Stability against breakup of charges (+3, −2, −1, −1) of masses (10, 1.5, 1, 1)

Four point charges move in continuous three-dimensional space, with H = Σ pᵢ²/2mᵢ + Σᵢ<ⱼ qᵢqⱼ/rᵢⱼ and ħ = 1. Particles 1 to 4 have charges +3, −2, −1, −1 and masses 10, 1.5, 1, 1. E is the bottom of the spectrum, at zero total momentum, with identical particles symmetric in space. Labels such as 12 name groups of particles. Is there a bound state, and by how much?

All bounds are rounded outwards (lower ones down, upper ones up). Percentages come from the printed numbers and, except the first trial function's, are rounded down.

By the HVZ theorem the continuum starts at the lowest breakup into two fragments. A trial energy proves binding only against lower bounds on those. A fragment with no attraction counts as 0, and a pair with attraction −g/r and ν = 1/mᵢ + 1/mⱼ has −g²/(2ν). Triples are bounded below by a verified local energy (Barta) or by their pairs. Upper bounds come from Gaussians or from their own breakups. Rounded outwards:
12: g = 6, ν = 23/30, energy [−23.4783, −23.4782]
13, 14: g = 3, ν = 1.1, energy [−4.0910, −4.0909]
123, 124: [−24.0496, −23.9976], at least 2.2% below its pair 12
134: [−6.6147, −6.6037], at least 61% below its pair 13

The breakups, up to symmetry, are:
fragments | their charges | energy
123 + 4 | 0, −1 | [−24.0496, −23.9976]
12 + 34 | +1, −2 | [−23.4783, −23.4782]
134 + 2 | +1, −2 | [−6.6147, −6.6037]
13 + 24 | +2, −3 | [−4.0910, −4.0909]
234 + 1 | −4, +3 | 0
The lowest is 123 + 4.

A first trial function is exp(−Σ aᵢⱼrᵢⱼ²), with a₁₂ = 17, a₁₃ = a₁₄ = 0.10 and the rest zero. Its kinetic energy is (3/2)Σaν ≈ (3/2)(17 × 23/30 + 2 × 0.10 × 1.1) ≈ 19.88. Each ⟨1/r⟩ is √(8/(πΩ)), where Ω is the pair's resistance in a network of conductances aᵢⱼ: Ω₁₂ = 0.05882, Ω₁₃ = Ω₁₄ = 10.00, Ω₂₃ = Ω₂₄ = 10.06, Ω₃₄ = 20.00. The potential energy is −6 × 6.580 − 6 × 0.5046 + 4 × 0.5031 + 0.3568 ≈ −40.14. The total, about −20.26, is 16% short of −24.0496.

Sums of such Gaussians, symmetrized and with every aᵢⱼ locally optimized as a random search adds terms, under a growing cap on their widths, give in ball arithmetic the upper bounds U. Margins are relative, and rounded down.
Gaussians | U | margin below −24.0496 | below −23.9976 (no proof) | seconds
1 | −20.34 | −15.5% | −15.3% | 0.04
3 | −23.75 | −1.25% | −1.04% | 0.1
8 | −23.96 | −0.373% | −0.157% | 0.3
20 | −24.0085 | −0.171% | 0.0454% | 0.9
60 | −24.0223 | −0.114% | 0.102% | 2.4
200 | −24.0236 | −0.109% | 0.108% | 11

The best U is 0.026 below the fragments' own upper bound, but two upper bounds prove nothing. Binding stays unproved until 123 + 4 can be shown to lie above −24.0236. A separate splitting of H into triples gives E ≥ −24.166, so the binding energy is at most 0.169.

In the last trial state (⟨1/r⟩ is rounded so as to raise the energy, and ⟨r⟩ is uncertified):
pairs | qᵢqⱼ | ⟨1/r⟩ | ⟨r⟩ | ⟨r⟩ of the pair alone
12 | −6 | 7.8012 | 0.193 | 0.192
13, 14 | −3 | 0.72412 | 2.74 | 0.550
23, 24 | +2 | 0.69762 | 2.75 | –
34 | +1 | 0.31462 | 4.45 | –